Effective mass along ∇y from the ground state's density, in a base-centred orthorhombic lattice with space group Aea2

In the infinite continuum, H = −∇² + (∇²√ρ)/√ρ has ground state √ρ, where

ρ = 1 + 0.6 C₁ + 0.6 C₂ + 0.6 C₃
C₁ = cos x cos y cos z
C₂ = cos x cos y sin z
C₃ = sin 2x sin y cos z

The coordinates are the phases of the reciprocal basis vectors, in which ∇² = ∂x² + 1.5∂y² + 2∂z². For small k along ∇y the lowest band is φ|k|². Bound φ = m/m*, which is also a mean-field condensate's superfluid fraction at this density.

Bounds are rounded outwards (lower ones down, upper ones up). Percentages come from the printed numbers.

For periodic u, the state √ρ exp(iκ(y + u)) has energy κ²J, where J = ⟨ρ|∇(y + u)|²⟩ is a mean over the cell. The best u is exact to order κ², so φ = min J/1.5. Subdividing the cell proves 0.15 ≤ ρ ≤ 1.85, so φ ≥ 0.15. By Cauchy–Schwarz, any conserved current also gives a lower bound. A uniform one gives φ ≥ 1/⟨1/ρ⟩ ≥ 0.81, and straight streamlines (Leggett) the mean of each line's harmonic mean, φ ≥ 0.84. At fixed y, ρ averages to 1, so no u(y) improves on φ ≤ 1.

Any u has a residual r = ∇·ρ∇(y + u), and correcting it would lower J by exactly ⟨r (−∇·ρ∇)⁻¹ r⟩. Replacing ρ there by its extremes puts the minimum between J − R/0.15 and J − R/1.85, where R = ⟨r (−∇²)⁻¹ r⟩. These 23 waves are needed, with −∇²f = tf:

wave | t | mean square
f₁ = cos x sin y sin z | 4.5 | 1/8
f₂ = cos x sin y cos z | 4.5 | 1/8
f₃ = sin 2x cos y cos z | 7.5 | 1/8
f₄ = sin x | 1 | 1/2
f₅ = sin 2y | 6 | 1/2
f₆ = sin x cos 2y | 7 | 1/4
f₇ = sin 3x | 9 | 1/2
f₈ = sin x sin 2z | 9 | 1/4
f₉ = sin x cos 2z | 9 | 1/4
f₁₀ = cos 2x sin 2y | 10 | 1/4
f₁₁ = sin 2y sin 2z | 14 | 1/4
f₁₂ = sin 2y cos 2z | 14 | 1/4
f₁₃ = sin 3x cos 2y | 15 | 1/4
f₁₄ = sin x cos 2y sin 2z | 15 | 1/8
f₁₅ = sin x cos 2y cos 2z | 15 | 1/8
f₁₆ = sin 3x sin 2z | 17 | 1/4
f₁₇ = sin 3x cos 2z | 17 | 1/4
f₁₈ = cos 2x sin 2y sin 2z | 18 | 1/8
f₁₉ = cos 2x sin 2y cos 2z | 18 | 1/8
f₂₀ = cos 4x sin 2y | 22 | 1/4
f₂₁ = sin 3x cos 2y sin 2z | 23 | 1/8
f₂₂ = sin 3x cos 2y cos 2z | 23 | 1/8
f₂₃ = cos 4x sin 2y cos 2z | 30 | 1/8

∇y·∇C₁ = −1.5 f₂, ∇y·∇C₂ = −1.5 f₁ and ∇y·∇C₃ = 1.5 f₃. So u = 0 has r = −0.9 f₁ − 0.9 f₂ + 0.9 f₃ and R = 0.9²×(1/8)/4.5 + 0.9²×(1/8)/4.5 + 0.9²×(1/8)/7.5 ≈ 0.05850, giving 0.740 ≤ φ ≤ 0.979, which gains nothing from below. Next vary u in f₁, f₂ and f₃.

−∇·(C₁∇f₁) = (7/8) f₁₁ + (9/8) f₁₈
−∇·(C₂∇f₁) = (3/8) f₅ + (5/8) f₁₀ − (7/8) f₁₂ − (9/8) f₁₉
−∇·(C₃∇f₁) = (3/8) f₈ − (3/4) f₁₄ + (7/8) f₁₆ − (5/4) f₂₁
−∇·(C₁∇f₂) = (3/8) f₅ + (5/8) f₁₀ + (7/8) f₁₂ + (9/8) f₁₉
−∇·(C₂∇f₂) = (7/8) f₁₁ + (9/8) f₁₈
−∇·(C₃∇f₂) = −(1/8) f₄ − (1/4) f₆ + (3/8) f₇ + (3/8) f₉ − (3/4) f₁₃ − (3/4) f₁₅ + (7/8) f₁₇ − (5/4) f₂₂
−∇·(C₁∇f₃) = (1/4) f₄ + (5/8) f₆ + (3/4) f₇ + (3/4) f₉ + (9/8) f₁₃ + (9/8) f₁₅ + (5/4) f₁₇ + (13/8) f₂₂
−∇·(C₂∇f₃) = (3/4) f₈ + (9/8) f₁₄ + (5/4) f₁₆ + (13/8) f₂₁
−∇·(C₃∇f₃) = (3/8) f₅ + (7/8) f₁₂ − (11/8) f₂₀ − (15/8) f₂₃

With coefficients c₁, c₂ and c₃, J = 1.5 + 0.225 c₁ + 0.225 c₂ − 0.225 c₃ + 0.5625 c₁² + 0.5625 c₂² + 0.9375 c₃². Near its minimum, u = −0.2 f₁ − 0.2 f₂ + 0.12 f₃ has J ≈ 1.4415 and
r = −0.033 f₄ + 0.063 f₅ − 0.075 f₆ − 0.009 f₇ − 0.009 f₈ − 0.009 f₉ + 0.15 f₁₀ + 0.21 f₁₁ − 0.063 f₁₂ − 0.171 f₁₃ − 0.171 f₁₄ − 0.171 f₁₅ + 0.015 f₁₆ + 0.015 f₁₇ + 0.27 f₁₈ + 0.099 f₂₀ − 0.267 f₂₁ − 0.267 f₂₂ + 0.135 f₂₃.
Then R ≈ 0.00496 (its largest parts being 16% from f₁₁, 11% from f₁₀ and 11% from f₄), so 0.938 ≤ φ ≤ 0.960. The best u has the symmetry of ∇y·∇ρ, and all such waves up to a cutoff give:

symmetrized waves in u | J/1.5 ≤ | φ ≥ | φ ≤ | width/(1 − φ) | time
7 with t ≤ 7.5 | 0.961 | 0.942 | 0.959 | 39% | 12 ms
18 with t ≤ 15 | 0.9586 | 0.9494 | 0.9578 | 19% | 4 ms
40 with t ≤ 25 | 0.9572 | 0.9548 | 0.9570 | 5.1% | 2 ms
89 with t ≤ 42 | 0.95673 | 0.95613 | 0.95669 | 1.3% | 5 ms
198 with t ≤ 76.5 | 0.956602 | 0.956513 | 0.956595 | 0.19% | 8 ms
436 with t ≤ 127.5 | 0.9565806 | 0.9565703 | 0.9565798 | 0.022% | 28 ms

So 1.045391 ≤ m*/m ≤ 1.045402. Second order in ρ − 1 gives 1 − 0.05850/1.5, which is provably too high, by about 10% of 1 − φ. Along ∇x, φ lies in [0.9519, 0.9520], so that direction is heavier. Along ∇z, φ lies in [0.9426, 0.9427], so that direction is heavier.

Changing the modulation gives:

ρ | second order | certified φ
1 + 0.3 C₁ + 0.3 C₂ + 0.3 C₃ | 0.9903 | [0.9900, 0.9901]
1 + 0.6 C₂ + 0.6 C₃ | 0.9760 | [0.9747, 0.9748]
1 + 0.6 C₁ + 0.6 C₃ | 0.9760 | [0.9740, 0.9741]
1 + 0.6 C₁ + 0.6 C₂ | 0.9700 | [0.9678, 0.9679]